The best shape of cluster for the Hubbard model on the triangular lattice at n = 1

Spin-½ electrons move on an infinite two-dimensional lattice. The bond vectors, in the lattice basis, are (1,0), (0,1), (1,1). Each site has six bonds.

  H = −Σ_bonds t T_ij + Σ_sites U d_i,

with T_ij = Σ_σ (c†_iσ c_jσ + h.c.), n_i = n_i↑ + n_i↓ and d_i = n_i↑ n_i↓. Here t = 1 and U = 6. There is n = 1 electron per site, and e is the ground-state energy per site.

Which of these clusters of four sites gives the highest lower bound on e? Sites are named by position, so 10 is the site at (1,0).
  (a) 00 01 10 12
  (b) 01 10 11 22
  (c) 00 01 02 11
  (d) 00 01 10 11

Bounds are rounded outwards (lower ones down, upper ones up). Gaps come from the printed numbers.

Averaging a ground state over the lattice's symmetries keeps its energy and gives equivalent terms equal means. So if a cluster operator h has the same total coefficient, for each type of term, as one cell of H − μ Σ n_i, then e − μ = ⟨h⟩, which is at least the lowest level λ of h over all sectors of particle number and Sᶻ. Each bound has its own best μ, and a cluster's means refer to a mixture of the lowest states of h with the right density. A cell has three bonds, so with the sites numbered as listed, equal weights are:
cluster | bonds | shape | weight of a bond | of a site
(a) | 12 13 24 | path | 1 | 1/4
(b) | 13 23 34 | star | 1 | 1/4
(c) | 12 14 23 24 | triangle, one dangling site | 3/4 | 1/4
(d) | 12 13 14 24 34 | two triangles | 3/5 | 1/4

Upper bounds come from trial states. Uncorrelated sites, filled at random so as to minimize just the on-site terms, have energy 0. A Hartree–Fock state in a quadrupled cell (local spins up to 0.38, hardly any net spin) gives e ≤ −0.6521. Separate strips holding 5/6 of the bonds, in matrix-product states of bond dimension 120, give e ≤ −0.6532. A gap is the distance from a lower bound to −0.6532, relative to the energy 0.6532 gained over the uncorrelated sites.

Each bound is at its best μ. N lists the particle numbers in one optimal mixture, with uncertified probabilities.
cluster | equal weights | optimized weights | gap | N | seconds
(a) | −3.2023 | −2.9427 | 351% | 4 | <0.1
(b) | −2.5805 | −2.2750 | 248% | 2 (0.02), 3 (0.03), 4 (0.90), 5 (0.04), 6 (0.01) | <0.1
(c) | −2.3815 | −1.8641 | 185% | 3 (0.063), 4 (0.874), 5 (0.063) | <0.1
(d) | −1.6583 | −1.5717 | 141% | 4 | <0.1

Cluster (d) is best either way. Here a cluster with more bonds always gives the better optimized bound. Reweighting helps (c) most, by 0.5174.

The weights of (a), at μ = 2.5, round to
  h = −1.5 T_12 − 1.5(T_13 + T_24)/2 + 5.32(d_1 + d_2)/2 + 0.68(d_3 + d_4)/2 − 2.41(n_1 + n_2)/2 − 0.09(n_3 + n_4)/2.
With 0, 1, 2, … electrons the lowest levels are about 0.00, −2.90, −4.92, −5.24, −5.443, −4.99, −4.42, −2.15, 1.00. The proved minimum gives e ≥ −5.4427 + 2.5 = −2.9427.

The weights of (c), at μ = 5.05, round to
  h = −1.96(T_12 + T_24)/2 − 0.91 T_14 − 0.13 T_23 + 3.56(d_1 + d_4)/2 + 2.48 d_2 − 0.04 d_3 − 3.17(n_1 + n_4)/2 − 1.93 n_2 + 0.05 n_3.
The levels are about 0.00, −3.63, −6.70, −6.912, −6.917, −6.914, −6.65, −5.55, −4.10. The proved minimum gives e ≥ −6.9171 + 5.05 = −1.8671. A separate certificate, not shown, has less rounded coefficients, and its own minimum over all particle numbers gives −1.8641.

For (d), at μ = 4.33, h is the sum over rows of the coefficient times the average of the operators.
operators | equal share | mean at equal shares (uncertified) | optimized coefficient, rounded
T_ij, total −3:
  T_12, T_13, T_24, T_34 | 4/5 | 0.78 | −2.23
  T_14 | 1/5 | 1.43 | −0.77
d_i, total 6:
  d_1, d_4 | 1/2 | 0.09 | 4.88
  d_2, d_3 | 1/2 | 0.27 | 1.12
n_i, total −4.33:
  n_1, n_4 | 1/2 | 0.77 | −3.49
  n_2, n_3 | 1/2 | 1.23 | −0.84
The levels are about 0.00, −3.00, −5.40, −5.77, −5.904, −5.901, −5.28, −4.13, −2.66. The proved minimum gives e ≥ −5.9045 + 4.33 = −1.5745. A separate certificate with less rounded coefficients gives −1.5717. Equal weights let ⟨T_14⟩ exceed ⟨T_12⟩ by 0.65, and the optimum brings both to about 0.80.

The gap 0.9185 of (d) splits among the terms of H by the difference of their uncertified means:
term | coefficient per site | mean in the bound | in the best trial state | part of the gap
T_ij | −3 | 0.8038 | 0.4053 | 1.196
d_i | 6 | 0.1400 | 0.0938 | −0.277

Two shapes can share H, each adding its own λ. Pairing (d) with (a), (b) or (c) gains nothing at this precision.

Result: −1.5717 ≤ e ≤ −0.6532, a gap of 141%. The lower bound comes from the separate certificate for cluster (d).

With U tripled, the optimized bounds become (a) −1.4748, (b) −1.1085, (c) −0.8242 and (d) −0.6626, so the lead is unchanged.